Temple's inequality by Wick ordering in two dimensions

(a) A particle in two dimensions has H = −∇² + V with V = x⁴/5 + y⁴/4 + x² + xy (ħ²/2m = 1). E₀ is its lowest energy. Enclose E₀ from the mean and variance of H in a Gaussian.
(b) As in (a), with V = x⁴/5 + y⁴/4 + x² + xy + y².
(c) As in (a), with V = x⁴/5 + y⁴/4 + x² + xy + 4y².

Bounds are rounded outwards (lower ones down, upper ones up), and energy variances are rounded up. Gaps and percentages come from the rounded numbers as printed.

(a) The ground state is unchanged by every reversal of coordinates that keeps V; let E₁ be the next such level. With V₀ = x² + y²,
  V − V₀ = (1/5)(x² − 5y²/12 − 5/12)² + (31/144)(y² − 89/31)² + (1/6)(xy + 2)² + (1/6)(x + y)² − 307/124
V₀'s first such excited state is the one that grows as x² times its Gaussian, at 1 + 1 + 2 + 2 = 6, so E₁ ≥ 6 − 307/124 > 7/2 = ρ. If E₁ ≥ ρ, then (H − E₀)(H − ρ) ≥ 0, so a state of mean energy η < ρ and variance σ² gives Temple's bounds η − σ²/(ρ − η) ≤ E₀ ≤ η.

If a Gaussian φ² gives x the variance α, the Wick powers :x²: = x² − α, :x³: = x³ − 3αx and :x⁴: = x⁴ − 6αx² + 3α² are orthogonal, with ⟨(:xⁿ:)²⟩ = n!αⁿ. Mixed powers are their products. In them, the constant term of Hφ/φ is η and the rest gives σ².

Take φ = e^(−x²/2 − y²/2), with variances (1/2, 1/2). Then
  Hφ/φ = x⁴/5 + y⁴/4 + xy − y² + 2
    = (1/5):x⁴: + (1/4):y⁴: + (3/5):x²: + :xy: − (1/4):y²: + 147/80
  σ² = (1/5)²(3/2) + (1/4)²(3/2) + (3/5)²(1/2) + (1/4) + (1/4)²(1/2) ≤ 0.615
with 41% of that from :xy:. So η = 147/80 and E₀ ≥ 147/80 − 0.615/(7/2 − 147/80) = 3123/2128 > 1.467.

Take φ = e^(−2x²/3 − y²/2), with variances (3/8, 1/2). Then
  Hφ/φ = x⁴/5 + y⁴/4 − 7x²/9 + xy − y² + 7/3
    = (1/5):x⁴: + (1/4):y⁴: − (59/180):x²: + :xy: − (1/4):y²: + 1741/960
  σ² = (1/5)²(243/512) + (1/4)²(3/2) + (59/180)²(9/32) + (3/16) + (1/4)²(1/2) ≤ 0.362
with 52% of that from :xy:. So η = 1741/960 and E₀ ≥ 1741/960 − 0.362/(7/2 − 1741/960) > 1.598.

So 1.598 ≤ E₀ ≤ 1.814, a gap of 12% of the zero-point energy (1.79). Numerically (uncertified) E₀ ≈ 1.7264. On the same scale the lower bounds 1.467 and 1.598 miss it by 14% and 7.2%, and the upper bounds 1.838 and 1.814 by 6.2% and 4.9%.

(b) With V₀ = x² + y²,
  V − V₀ = (1/5)(x² − 5/4)² + (1/4)(y² − 1)² + (1/2)(x + y)² − 9/16
V₀'s first such excited state is the one that grows as x² times its Gaussian, at 1 + 1 + 2 + 2 = 6, so E₁ ≥ 6 − 9/16 > 27/5 = ρ.

Take φ = e^(−x²/2 − y²/2), with variances (1/2, 1/2). Then
  Hφ/φ = x⁴/5 + y⁴/4 + xy + 2
    = (1/5):x⁴: + (1/4):y⁴: + (3/5):x²: + :xy: + (3/4):y²: + 187/80
  σ² = (1/5)²(3/2) + (1/4)²(3/2) + (3/5)²(1/2) + (1/4) + (3/4)²(1/2) ≤ 0.865
with 33% of that from :y²:. So η = 187/80 and E₀ ≥ 187/80 − 0.865/(27/5 − 187/80) = 40279/19600 > 2.055.

Take φ = e^(−5x²/8 − 5y²/8), with variances (2/5, 2/5). Then
  Hφ/φ = x⁴/5 + y⁴/4 − 9x²/16 + xy − 9y²/16 + 5/2
    = (1/5):x⁴: + (1/4):y⁴: − (33/400):x²: + :xy: + (3/80):y²: + 1133/500
  σ² = (1/5)²(384/625) + (1/4)²(384/625) + (33/400)²(8/25) + (4/25) + (3/80)²(8/25) ≤ 0.226
with 71% of that from :xy:. So η = 1133/500 and E₀ ≥ 1133/500 − 0.226/(27/5 − 1133/500) > 2.193.

So 2.193 ≤ E₀ ≤ 2.266, a gap of 3.3% of the zero-point energy. Numerically (uncertified) E₀ ≈ 2.2258. On the same scale the lower bounds 2.055 and 2.193 miss it by 7.7% and 1.5%, and the upper bounds 2.338 and 2.266 by 5.0% and 1.8%.

(c) With V₀ = 16x²/9 + 25y²/9,
  V − V₀ = (1/5)(x² − y²/2 − 22/9)² + (1/5)(y² − 1/6)² + (1/5)(xy + 1/2)² + (1/5)(x + 2y)² − 1013/810
V₀'s first such excited state is the one that grows as x² times its Gaussian, at 4/3 + 5/3 + 8/3 + 8/3 = 25/3, so E₁ ≥ 25/3 − 1013/810 > 7 = ρ.

Take φ = e^(−x²/2 − y²), with variances (1/2, 1/4). Then
  Hφ/φ = x⁴/5 + y⁴/4 + xy + 3
    = (1/5):x⁴: + (1/4):y⁴: + (3/5):x²: + :xy: + (3/8):y²: + 1023/320
  σ² = (1/5)²(3/2) + (1/4)²(3/32) + (3/5)²(1/2) + (1/8) + (3/8)²(1/8) ≤ 0.389
with 46% of that from :x²:. So η = 1023/320 and E₀ ≥ 1023/320 − 0.389/(7 − 1023/320) > 3.094.

Take φ = e^(−5x²/8 − y²), with variances (2/5, 1/4). Then
  Hφ/φ = x⁴/5 + y⁴/4 − 9x²/16 + xy + 13/4
    = (1/5):x⁴: + (1/4):y⁴: − (33/400):x²: + :xy: + (3/8):y²: + 25343/8000
  σ² = (1/5)²(384/625) + (1/4)²(3/32) + (33/400)²(8/25) + (1/10) + (3/8)²(1/8) ≤ 0.151
with 66% of that from :xy:. So η = 25343/8000 and E₀ ≥ 25343/8000 − 0.151/(7 − 25343/8000) > 3.128.

So 3.128 ≤ E₀ ≤ 3.168, a gap of 1.3% of the zero-point energy. Numerically (uncertified) E₀ ≈ 3.1477. On the same scale the lower bounds 3.094 and 3.128 miss it by 1.7% and 0.63%, and the upper bounds 3.197 and 3.168 by 1.6% and 0.64%.